Bounds on the spin states of a triangle of two-orbital ions with two electrons

The cluster has six orbitals and two electrons, with model parameters in eV:
- ions A, B and C: orbitals a and b at ε = 0, with b raised by 0.5; U = 2, J = 0.3
Each atom has Σ εᵢnᵢ + U Σ nᵢ↑nᵢ↓, plus Kanamori's (U − 5J/2)nᵢnⱼ − 2J Sᵢ·Sⱼ + J(c†ᵢ↑c†ᵢ↓cⱼ↓cⱼ↑ + h.c.) for each pair of its orbitals. The hopping −t Σσ (c†ᵢσ cⱼσ + h.c.) has t = 0.2 for A(a)–B(a), B(a)–C(a) and A(a)–C(a).

E(S) is this finite model's lowest energy with total spin S. Which spin is lowest, and how much of the Hilbert space does a proof need?

Bounds are rounded outwards (lower ones down, upper ones up, after a tiny safety margin that can shift even round values). Unless stated otherwise, differences and percentages come from the printed numbers, and those marked ≤ are rounded up.

Write n(s) for an atom with n electrons and spin s. The atomic multiplets used below are
- A, B and C: 0(0) at 0; 1(1/2) at 0; 2(0) at 1.917 and 3.083

Sort the states of spin S into classes by the multiplet on each atom, merging classes that differ by a symmetry of the bond pattern. If a state's parts have lengths xₖ, then ⟨H⟩ ≥ Σ fₖxₖ² − 2Σ τₖₗxₖxₗ, where fₖ is class k's atomic energy and τₖₗ, for l < k, is the norm of the hopping between two classes. So this comparison matrix's lowest eigenvalue bounds E(S) from below. H also conserves the parity of the electron count in each of {A(a), B(a), C(a)}, A(b), B(b) and C(b), so each parity sector can have its own matrix, and E(S) is at least the least of their bounds. Numerically a lowest state lies in (even, even, even, even) for S = 0 and 1. There the matrix has three classes for S = 0 and one class for S = 1. Hopping within a class lowers f by the amount shown.

class | A B C | f | τ to earlier rows, S = 0 | τ to earlier rows, S = 1 | x² at the bound, S = 0 | true weight
1 | 1(1/2) 1(1/2) 0(0) | 0 | 0.400 within | 0.200 within | 0.951 | 0.951
2 | 2(0) 0(0) 0(0) | 1.917 | 0.545 to 1 | no such state | 0.047 | 0.047
3 | 2(0) 0(0) 0(0) | 3.083 | 0.151 to 1 | no such state | 0.002 | 0.002

With their entries unrounded, the matrices' lowest eigenvalues are at least −0.5279 and −0.2001. Next, keep all states below a cut in f. Alone they give an upper bound. Keeping their coupling to the rest, whose own block is replaced by floors from its comparison matrix, gives a lower bound. For S = 0 the cuts keep 9 and 18 of 21 states. The last row is a verified diagonalization, and the others took 0.04 s in all.

method | E(0) | E(1)
classes by charge alone | ≥ −0.531 | ≥ −0.244
classes by multiplet | ≥ −0.528 | ≥ −0.201
classes by multiplet and parity | ≥ −0.528 | ≥ −0.201
cut at 1 eV | [−0.528, −0.399] | [−0.201, −0.199]
cut at 3 eV | [−0.528, −0.521] | [−0.201, −0.199]
all states | [−0.5279, −0.5278] | [−0.2001, −0.1999]

For S = 0 the multiplet bound in the sector shown is tight to 10⁻⁶ eV before rounding. The ground state is a singlet, and the triplet is 327.7 to 328.0 meV higher. Given its upper bound, the rows down to classes by charge alone already exclude the other spin shown.

With every hopping scaled, the bound by multiplet and parity and a numerical eigenvector give these brackets.

factor | E(0) | E(1) | width/|E(0)|
0.25 | [−0.10962, −0.10961] | [−0.05001, −0.04999] | ≤0.01%
0.5 | [−0.23623, −0.23622] | [−0.10001, −0.09999] | ≤0.01%
1.5 | [−0.85433, −0.85432] | [−0.30001, −0.29999] | ≤0.01%
2 | [−1.20240, −1.20239] | [−0.40001, −0.39999] | ≤0.01%